Temple and Lehmann bounds for a charge with two screening lengths in the p wave

In the continuum in three dimensions, H = −½∇² + V(r) in atomic units, with V(r) = −(12e^(−r) + 2e^(−4r))/r. Bound the lowest level E with ℓ = 1, using N-term polynomials in r times r² e^(−6r) or in r² times r² e^(−7r²) as reduced radial functions. Errors are relative to the binding energy.

Bounds are rounded outwards (lower ones down, upper ones up), and Temple's parameter ρ is rounded down. Errors and the gap come from the printed numbers; errors marked "under" are worst cases, rounded up.

Temple's bound, E ≥ ⟨H⟩ − σ²/(ρ − ⟨H⟩) with σ² = ⟨H²⟩ − ⟨H⟩², follows from (H − E)(H − ρ) ≥ 0. It needs a ρ above ⟨H⟩ and no higher than the rest of this sector's spectrum. Interval arithmetic shows V + 1/r² ≥ −1.503 + 0.091728/sinh²(2.1r) − 34.376832 sech²(2.1r). That Pöschl–Teller potential, a constant plus ½[α²s(s − 1)/sinh²(αr) − α²b(b + 1) sech²(αr)] with α = 2.1, s = 1.04 and b = 3.48, adds ½[−α²(b − s − 2n)²] to that constant for n nodes. It therefore has its second level at −1.503 + ½[−(2.1·0.44)²] ≈ −1.930, so take ρ = −2. For reference, node counting gives −10.1189054 < E < −10.1189053. The tables give the N-term Ritz upper bound, that state's variance and Temple bound, and Lehmann's lower bound. Brackets give errors from the middle of the node count's interval.

For u = r² e^(−6r), Hu/u = 12/r − 18 − 12e^(−r)/r − 2e^(−4r)/r. ⟨1/r⟩ = 3, ⟨e^(−r)/r⟩ = 62208/28561 ≈ 2.178075 and ⟨e^(−4r)/r⟩ = 243/256 ≈ 0.9492188, so ⟨H⟩ ≈ −10.03534. The square is 144/r² − 432/r + 324 − 288e^(−r)/r² + 432e^(−r)/r + 144e^(−2r)/r² − 48e^(−4r)/r² + 72e^(−4r)/r + 48e^(−5r)/r² + 4e^(−8r)/r², so ⟨H²⟩ ≈ 1728.00000 − 1296.00000 + 324.00000 − 2718.23760 + 940.92840 + 1088.18659 − 243.00000 + 68.34375 + 202.59068 + 10.36800 ≈ 105.1798 and σ² ≈ 4.4718. Temple subtracts 4.4718/8.0353 ≈ 0.5565.
With u normalized and ru added, the matrices of 1, H and H² are S ≈ [[1, 0.416667], [0.416667, 0.208333]], H ≈ [[−10.0353, −4.01673], [−4.01673, −1.49144]] and G ≈ [[105.18, 45.8014], [45.8014, 23.0776]]. From the unrounded entries, Ritz's equation is λ² + 6.763909λ − 33.61072 ≈ 0. Lehmann's bound, the best Temple bound in the span, is the root below ρ of det(G − ρH − λ(H − ρS)), here λ² − 8.331913λ − 189.4883 ≈ 0.
N | Ritz | its σ² | its Temple bound | Lehmann
1 | −10.035 (0.83%) | 4.47 | −10.60 (4.8%) | −10.60 (4.8%)
2 | −10.093 (0.26%) | 1.84 | −10.33 (2.1%) | −10.217 (0.97%)
3 | −10.1174 (0.015%) | 0.197 | −10.142 (0.23%) | −10.1273 (0.083%)
4 | −10.11870 (0.0020%) | 0.0344 | −10.1230 (0.040%) | −10.1202 (0.013%)
6 | −10.1189026 (0.000027%) | 0.000780 | −10.118999 (0.00093%) | −10.118931 (0.00025%)
8 | −10.11890528 (under 2×10⁻⁶%) | 0.00002125 | −10.1189079 (0.000025%) | −10.11890592 (5.6×10⁻⁶%)
At N = 8 (70 ms), the Ritz state's innermost 1% of probability carries 78% of σ², and its outermost 1% carries 2%. The node count's ρ = −1.04 would take Lehmann's bound to −10.11890566 (3.1×10⁻⁶%).

For u = r² e^(−7r²), Hu/u = 35 − 98r² − 12e^(−r)/r − 2e^(−4r)/r. ⟨r²⟩ = 5/28 ≈ 0.1785714, ⟨e^(−r)/r⟩ ≈ 1.989208 and ⟨e^(−4r)/r⟩ ≈ 0.7692911, so ⟨H⟩ ≈ −7.90908. The square is 1225 − 6860r² + 9604r⁴ − 840e^(−r)/r + 2352r e^(−r) + 144e^(−2r)/r² − 140e^(−4r)/r + 392r e^(−4r) + 48e^(−5r)/r² + 4e^(−8r)/r², so ⟨H²⟩ ≈ 1225.000 − 1225.000 + 428.750 − 1670.935 + 611.716 + 758.499 − 107.701 + 30.351 + 119.037 + 5.189 ≈ 174.906 and σ² ≈ 112.35. Temple subtracts 112.35/5.9091 ≈ 19.01.
Adding r²u gives S ≈ [[1, 0.178571], [0.178571, 0.0446429]], H ≈ [[−7.90908, −1.40085], [−1.40085, −0.132498]] and G ≈ [[174.906, 22.5704], [22.5704, 6.5371]]. From the unrounded entries, Ritz's equation is λ² − 1.15415λ − 71.6921 ≈ 0. Lehmann's is λ² − 3.20340λ − 727.855 ≈ 0.
N | Ritz | its σ² | its Temple bound | Lehmann
1 | −7.9 (22%) | 112.4 | −27.0 (167%) | −27.0 (167%)
2 | −7.9 (22%) | 113 | −27.1 (168%) | −25.5 (152%)
3 | −9.26 (8.5%) | 87.9 | −21.4 (111%) | −17.5 (73%)
4 | −9.32 (7.9%) | 90.2 | −21.7 (114%) | −17.3 (71%)
6 | −9.70 (4.1%) | 77.4 | −19.8 (96%) | −15.1 (49%)
8 | −9.86 (2.6%) | 67.1 | −18.4 (82%) | −14.1 (39%)
At N = 8 (1.7 s), the Ritz state's innermost 1% of probability carries 71% of σ², and its outermost 1% carries 2%.

With ρ = −2, the tables give at best −10.11890592 ≤ E ≤ −10.11890528, a gap of 6.3×10⁻⁶%.